C–H stretches of dimethyl peroxide with 2 quanta

In dimethyl peroxide (SMILES COOC), with the dihedral C–O–O–C near 180°, take 3 C–H bonds that share their C atom, namely those of one CH₃ group, and no other motion. With Δrᵢ a bond's extension and Morse parameters a = (1.92, 1.96, 1.96) Å⁻¹, let xᵢ = aᵢΔrᵢ ∈ ℝ, pᵢ = −i∂/∂xᵢ and yᵢ = 1 − exp(−xᵢ). Masses, angles and B3LYP/def2-SVP force constants, rounded, give in cm⁻¹

H = 66.8p₁² + 69.7(p₂² + p₃²) − 3.51(p₁p₂ + p₁p₃) − 3.55p₂p₃ + 36500y₁² + 33600(y₂² + y₃²) + 300(y₁y₂ + y₁y₃) + 620y₂y₃.

With eigenvalues E₀ ≤ E₁ ≤ … counted by multiplicity, enclose the cluster E₄ to E₉, in which the bonds share 2 quanta. All claims are about this model, not about experiment.

Bounds, including derived ones and the highest Ritz value, are rounded outwards (lower ones down, upper ones up), and the fraction paid for each cross term is rounded up. Percentages come from the printed numbers.

Uncoupled, the Morse levels are 3122.947(v + ½) − 66.8(v + ½)² for bond 1 and 3060.667(v + ½) − 69.7(v + ½)² for bonds 2, 3. In products of those states the cluster's diagonal energies are 10417.5 for |200⟩; 10483.9 for |110⟩, |101⟩; 10276.2 for |020⟩, |002⟩; 10416.9 for |011⟩. Moving one quantum gives elements such as ⟨200|H|110⟩ = −42.3, ⟨110|H|101⟩ = −23.2, ⟨110|H|020⟩ = −42.2, ⟨110|H|011⟩ = −30.9 and ⟨020|H|011⟩ = −31.6; for harmonic bonds 1 and 2 with a single quantum it would be −1.755·22.65 + 150/22.65 = −33.1, where 22.65 is the geometric mean of √(36500/66.8) and √(33600/69.7). The eigenvalues of this block are the usual local-mode estimate, and are not bounds.

To count levels, pay for each cross term out of its two squares (2|ab| ≤ a² + b²). That leaves 0.948 of the pᵢ² terms and (0.99, 0.985, 0.985) of the yᵢ² terms, so H is at least a sum of Morse oscillators with levels 3025.425(v + ½) − 63.3264(v + ½)² for bond 1 and 2957.592(v + ½) − 66.0756(v + ½)² for bonds 2, 3. It gives E₄ ≥ 9940.1, which is 304 too low. But it has just 10 states with at most 2 quanta, and the lowest of the others, |003⟩, proves E₁₀ ≥ 12501.3.

That is 1984 above the highest Ritz value in those 10 products, 10517.79, so Temple's inequality, with that Ritz vector's variance, gives E₉ ≥ 10511.80. For the other levels it would divide by spacings inside the cluster. Lehmann's method needs only the outer gap: if (H − λ)(H − 12501.3) is negative on a j-dimensional space, then E_(10−j) > λ. The table gives the distance between Lehmann's and Ritz's bounds before rounding, for three levels and for the widest in the cluster, which is also given relative to the cluster's spread of 272.

quanta in the basis | functions | E₀ | E₄ | E₉ | widest | widest/spread | time
≤ 2 | 10 | 0.079 | 9.5 | 5.9 | 9.5 | 3.5% | 40 ms
≤ 4 | 35 | 0.00071 | 1.4 | 0.73 | 1.4 | 0.51% | 70 ms
≤ 6 | 84 | 1.4×10⁻⁵ | 0.020 | 0.013 | 0.020 | 0.0074% | 100 ms
≤ 8 | 165 | 7.0×10⁻⁷ | 0.00061 | 0.00038 | 0.00063 | 0.00023% | 400 ms

The best enclosures are 4570.06298 ≤ E₀ ≤ 4570.06299 and the following. The last column is the Ritz state's weight on products with all quanta in one bond, uncertified.

level | enclosure | block's eigenvalue | which is | weight
E₄ | [10243.6147, 10243.6154] | 10247.13 | too high | 0.83
E₅ | [10266.9115, 10266.9122] | 10269.77 | too high | 0.97
E₆ | [10375.3442, 10375.3448] | 10378.50 | too high | 0.69
E₇ | [10424.7501, 10424.7507] | 10427.08 | too high | 0.24
E₈ | [10512.4960, 10512.4965] | 10514.57 | too high | 0.03
E₉ | [10515.7288, 10515.7293] | 10517.58 | too high | 0.24

The same calculation encloses the lower clusters. The lowest 3 levels of a cluster span [127.33, 127.34] with 1 quantum and [131.72, 131.74] with 2. So for these C–H bonds the span provably grows from 1 to 2 quanta.

Gaps and ratios use the printed bounds unless stated. Intermediate decimals and uncertified values are each rounded from full precision.